Weighted clusters for the spin-1/2 Heisenberg model in a field on the staggered dimer square lattice, J = (1, 0.3, 0.2), h = 1.2

Spins 1/2 sit on the infinite staggered dimer square lattice. Its 2D cell has two sites (A1, A2), and A2(−1,1) is A2 shifted by (−1,1) cells. Each cell's four bonds form three symmetry classes:
class 1, J₁ = 1: A1–A2 (making dimers)
class 2, J₂ = 0.3: A1–A2(−1,1) (making dimers)
class 3, J₃ = 0.2: A1–A2(−1,0), A1–A2(0,1) (making chains)
H = Σ J Sᵢ·Sⱼ − h Σ Sᶻᵢ counts each bond once, with h = 1.2 and ħ = 1. Bound the ground-state energy per site, e.

Bounds are rounded outwards (lower ones down, upper ones up), and a tiny safety margin can shift even round values. Unless stated otherwise, gaps and percentages come from the printed numbers.

Let c₁, c₂, c₃ be the means of ⟨S·S⟩ over each class and m that of ⟨Sᶻ⟩ over the sites. Then e = 0.5 c₁ + 0.15 c₂ + 0.2 c₃ − 1.2 m. Let each bond take the field (12/17)|J| from each end. One bond splits by its total Sᶻ, with levels −0.75, 0.25, −31/68, 65/68 in class 1; −0.225, 0.075, −93/680, 39/136 in class 2; −0.15, 0.05, −31/340, 13/68 in class 3. Term by term, e ≥ −(1/2) × 0.75 − (1/2) × 0.225 − 0.15 = −0.6375.

Any state bounds e from above. These repeat a unit along the given cell vectors, perhaps with commuting or disjoint gates on top, so that interval arithmetic can evaluate them on the infinite lattice.
optimized unit | repeated by | e ≤
two unentangled spins | (1,0) (0,1) | −0.4242
two spins with 4 commuting gates exp(−iθSᶻSᶻ), one a bond, in local axes | (1,0) (0,1) | −0.4548
one 16-site cluster | (3,−2) (1,2) | −0.4569
one 14-site cluster joined by two 4-site and two 3-site gates | (3,−4) (1,1) | −0.4596

For Anderson's cluster bound, spread one cell's total couplings, 1 for c₁, 0.3 for c₂, 0.4 for c₃ and −2.4 for m, over the matching terms in a cluster, to make an operator W. Averaged over its symmetry copies, ⟨W⟩ = 2e in the ground state, so e ≥ λ/2 for its lowest eigenvalue λ. The weights can be tuned, and other terms added with weights that cancel over equivalent places, since neither changes that average. These are six of 50 clusters tried with tuned weights, each the best trade-off of bound and simplicity in its size range, except V, picked as a weaker contrast:
I, a square with two of its eight neighbours: A1, A2, A1(1,0), A2(0,1), A1(0,1), A2(1,0)
II, a class-2 bond with its six neighbours: A1, A2(−1,1), A2, A1(−1,1), A1(−1,0), A1(0,1), A2(−1,0), A2(0,1)
III, a class-2 bond with its six neighbours and two further sites: A1, A2(−1,1), A2, A1(−1,1), A1(1,−1), A2(−2,2), A1(−1,0), A1(0,1), A2(−1,0), A2(0,1)
IV, a class-1 bond with its six neighbours and four further sites: A1, A2, A1(1,−1), A2(−1,1), A1(1,0), A1(0,−1), A2(−1,0), A2(0,1), A1(−1,0), A1(0,1), A2(1,0), A2(0,−1)
V, a class-1 bond with its six neighbours and four further sites: A1, A2, A1(1,−1), A2(−1,1), A1(1,0), A1(0,−1), A2(−1,0), A2(0,1), A1(1,1), A1(−1,−1), A2(1,1), A2(−1,−1)
VI, a class-1 bond with its six neighbours and six further sites: A1, A2, A1(1,−1), A2(−1,1), A1(−1,1), A2(1,−1), A1(1,0), A1(0,−1), A2(−1,0), A2(0,1), A1(−1,0), A1(0,1), A2(1,0), A2(0,−1)

The table has certified lower bounds on e, with the number of free weights in brackets. The gap is from a row's best bound to the best trial state's energy, relative to that energy's magnitude, 0.4596.
cluster | sites | bonds by class | equal weights | tuned weights | added pair terms | added three-site terms | gap | seconds
I | 6 | 3+1+2 | −0.5203 | −0.4843 (3) | −0.4806 (7) | −0.4804 (15) | 4.5% | 0.2
II | 8 | 4+1+4 | −0.5263 | −0.4777 (3) | −0.4748 (7) | −0.4748 (15) | 3.3% | 0.7
III | 10 | 4+3+4 | −0.5309 | −0.4742 (5) | −0.4712 (13) | −0.4709 (29) | 2.5% | 2
IV | 12 | 5+4+8 | −0.5010 | −0.4726 (6) | −0.4705 (20) | −0.4700 (74) | 2.3% | 9
V | 12 | 3+4+8 | −0.6624 | −0.4802 (6) | −0.4742 (20) | −0.4729 (72) | 2.9% | 21
VI | 14 | 7+4+8 | −0.4878 | −0.4693 (8) | −0.4673 (34) | not run | 1.7% | 12
On VI, tuned weights close 66% of the gap from −0.4878 and added pair terms 7.1%. The 10 sites of III beat the 12 of V by 0.002.

Number the sites of VI from 1 to 14. Each row's terms share its weight evenly.
for | terms | equal weight | mean in a ground state of that W | tuned weight
c₁ | 1–2 | 1/7 | −0.242 | 0.45
c₁ | 3–6, 4–5 | 2/7 | −0.353 | 0.2
c₁ | 7–13, 8–14, 9–11, 10–12 | 4/7 | −0.239 | 0.35
c₂ | 1–4, 2–3 | 0.15 | −0.337 | 0.23
c₂ | 7–10, 8–9 | 0.15 | −0.391 | 0.07
c₃ | 1–9, 1–10, 2–7, 2–8 | 0.2 | −0.173 | 0.32
c₃ | 3–13, 3–14, 4–11, 4–12 | 0.2 | −0.226 | 0.08
m | 1, 2 | −12/35 | 0.221 | −1.04
m | 3, 4 | −12/35 | −0.017 | −0.33
m | 5, 6 | −12/35 | 0.353 | −0.17
m | 7, 8, 9, 10 | −24/35 | 0.141 | −0.53
m | 11, 12, 13, 14 | −24/35 | 0.330 | −0.33
Equal weights let m be −0.017 on site 3 but 0.353 on the equivalent site 5. Tuning gives these two terms the weights −0.17 and −0.085, and both means become 0.214 in a mixture of the tuned W's lowest states. For total Sᶻ = 1, 2, 3, 4, 5, W's lowest levels are −0.9000, −0.9260, −0.9386, −0.9378, −0.9233, and no other sector goes below the least of them. With these rounded weights, interval Cholesky factorization proves W ≥ −0.9387, so e ≥ −0.4694. The table's −0.4693 comes from a separate certificate, with the weights tuned to seven decimals.

That optimum still tells apart operators that the lattice makes equivalent. Added terms equalize the sets (a), (b) and (c) in turn, each the best of up to four tried, using six of the 26 further free weights.
set | added terms | mean just before its turn | weight
(a) | SˣSˣ + SʸSʸ on 1–7, 1–8, 2–9, 2–10 | 0.161 | 0.027
(a) | SˣSˣ + SʸSʸ on 1–11, 1–12, 2–13, 2–14 | 0.152 | −0.123
(a) | SˣSˣ + SʸSʸ on 3–7, 3–8, 4–9, 4–10 | 0.163 | −0.032
(a) | SˣSˣ + SʸSʸ on 5–11, 5–12, 6–13, 6–14 | 0.188 | 0.128
(b) | SˣSˣ + SʸSʸ on 1–3, 2–4 | 0.166 | −0.014
(b) | SˣSˣ + SʸSʸ on 1–5, 2–6 | 0.165 | −0.045
(b) | SˣSˣ + SʸSʸ on 7–12, 8–11, 9–14, 10–13 | 0.187 | 0.059
(c) | SˣSˣ + SʸSʸ on 7–8, 9–10 | 0.160 | −0.025
(c) | SˣSˣ + SʸSʸ on 11–12, 13–14 | 0.181 | 0.025
The twelve earlier weights are now 0.519, 0.237, 0.244, 0.225, 0.075, 0.288, 0.112, −1.163, −0.397, −0.174, −0.436, −0.23. With this rounding, W ≥ −0.9353, so e ≥ −0.4677, a gain of 0.0017. With unrounded weights, the three steps bring 72%, 19% and 9% of the gain. The table's −0.4673 comes from a separate certificate, with all 34 free weights tuned to seven decimals.

The best lower bound is the table's entry for VI with added pair terms, whose certificate isn't printed. So −0.4673 ≤ e ≤ −0.4596, which is 0.0354 to 0.0431 below the unentangled state's −0.4242. Diagonalizing 16 sites with periods (2,2) (2,−2) gives an uncertified −0.4680, which the lower bound rules out for the infinite lattice.
uncertified mean | optimum of cluster VI | best trial state | difference × coefficient in e
c₁ | −0.2885 | −0.2579 | 0.0153
c₂ | −0.1790 | −0.1453 | 0.0051
c₃ | −0.1468 | −0.1145 | 0.0065
m | 0.2223 | 0.2383 | −0.0192
The last column adds up to 0.0077, which is cluster VI's gap.

Retuning cluster IV, without added terms, at other values of h gives these bounds, beside its uncertified means:
h | e ≥ | c₁ | c₂ | c₃ | m
0.45 | −0.3943 | −0.68 | −0.17 | −0.10 | 0.01
0.7 | −0.4024 | −0.58 | −0.22 | −0.17 | 0.07
0.95 | −0.4271 | −0.44 | −0.24 | −0.18 | 0.14
1.45 | −0.5417 | −0.08 | −0.06 | −0.04 | 0.33
1.7 | −0.6376 | 0.16 | 0.16 | 0.16 | 0.45
2.2 | −0.8876 | 0.25 | 0.25 | 0.25 | 0.50
Used as a trial state at another h, the original ground state has energy e + (−m)(h − 1.2), which can't be below that row's bound. Since e ≤ −0.4596, h = 1.45 gives m ≤ (−0.5417 + 0.4596)/(−0.25) ≤ 0.329 and h = 0.95 gives m ≥ (−0.4271 + 0.4596)/0.25 ≥ 0.130.